A one-dimensional cluster A₃B with contact forces

The real line holds three bosons A of mass 1 and one particle B of mass 5. H = Σpᵢ²/2mᵢ + Σgᵢⱼδ(xᵢ − xⱼ) over six pairs (ħ = 1), where g(AA) = −1 and g(AB) = −2. Is A₃B stable, and where is the bottom E of its spectrum?

Decimal bounds, including those on the margin of stability, are rounded outwards (lower ones down, upper ones up). Percentages come from the printed bounds.

A pair of reduced mass μ has the cusp exp(−κ|x|), with κ = −μg: κ(AA) = 1 × 1/2 = 1/2 and κ(AB) = 2 × 5/6 = 5/3. So A₂ is bound at −½ × 1/2 × 1 = −1/4 and AB is bound at −½ × 5/3 × 2 = −5/3.

Hall–Post: the internal kinetic energy is the sum of the pairs' relative ones with weights (mᵢ + mⱼ)/8, and each weight divides that pair's energy. That gives E ≥ −3 × (1/4)/(1/4) − 3 × (5/3)/(3/4) = −29/3 ≥ −9.6667.

Barta: E is at least the least Hψ/ψ of any positive ψ. The product ψ of the six cusps cancels every δ, and decays in each gap at the rate a = Σκ of the pairs spanning it. With vᵢ = −∂ᵢ ln ψ/mᵢ, the two orderings up to reflection have
ordering | a | v | Hψ/ψ = −Σ½mv² | probability
AAAB | 8/3, 13/3, 5 | −8/3, −5/3, −2/3, 1 | −32/9 − 25/18 − 2/9 − 5/2 = −23/3 | 8/23
AABA | 8/3, 13/3, 8/3 | −8/3, −5/3, 1/3, 8/3 | −32/9 − 25/18 − 5/18 − 32/9 = −79/9 | 15/23
The least value, in AABA, proves E ≥ −79/9 ≥ −8.7778. The probabilities go as 1/Πa, and averaging gives E ≤ −193/23 ≤ −8.3913.

The v need not be a gradient. Squaring ∂ᵢ + mᵢvᵢ proves E ≥ −max Σ½mv² whenever the separation speeds of two neighbours, before and after their exchange, add up to at least −2g: 2 for AA and 4 for AB. The optimum rounds to this, with v reversed and negated in mirror images.
ordering | v | Σ½mv²
AAAB | −2.76, −1.76, −0.76, 1.05 | 8.40265
AABA | −2.65, −1.65, 0.35, 2.54 | 8.40455
In AABA, for instance, AA has 2 × 1 = 2, AB has 2 + 2 = 4 with ABAA and BA has 2.19 + 1.81 = 4 with AAAB. Hence E ≥ −8.40455.

For an upper bound, let the rate in a gap depend freely on the two groups that it separates: a = 2.6 for A–A₂B, 5.1 for B–A₃ and 4.3 for A₂–AB.
ordering | probability | v | Σ½mv² | contacts Σga
AAAB | 0.3377 | −2.6, −1.7, −0.8, 1.02 | 7.746 | −2.6 − 4.3 − 10.2 = −17.1
AABA | 0.6623 | −2.6, −1.7, 0.34, 2.6 | 8.494 | −2.6 − 8.6 − 5.2 = −16.4
The unrounded entries give E ≤ −8.3949, and sums of 3, 8 and 24 such functions, with identical particles told apart and then symmetrized, give −8.3981, −8.3988 and −8.3993 (0.86 s).

Against E ≤ −8.3993, relative gaps are 15% for Hall–Post, 4.5% for Barta and 0.056% for the unrounded v, whose bound is −8.4040 (9 ms). Uncertified, the optimum's multipliers (and the trial state) give probability 0.675 (0.667) to AABA and 0.325 (0.333) to AAAB, while ⟨δ⟩ is 1.38 (1.38) for AA and 2.11 (2.11) for AB.

The same bound on the fragments gives thresholds of at least −4.3849 for A + A₂B, −23/12 for A₂ + AB and −1 for B + A₃. So A₃B is stable, by at least 4.0144, or about 48% of |E|.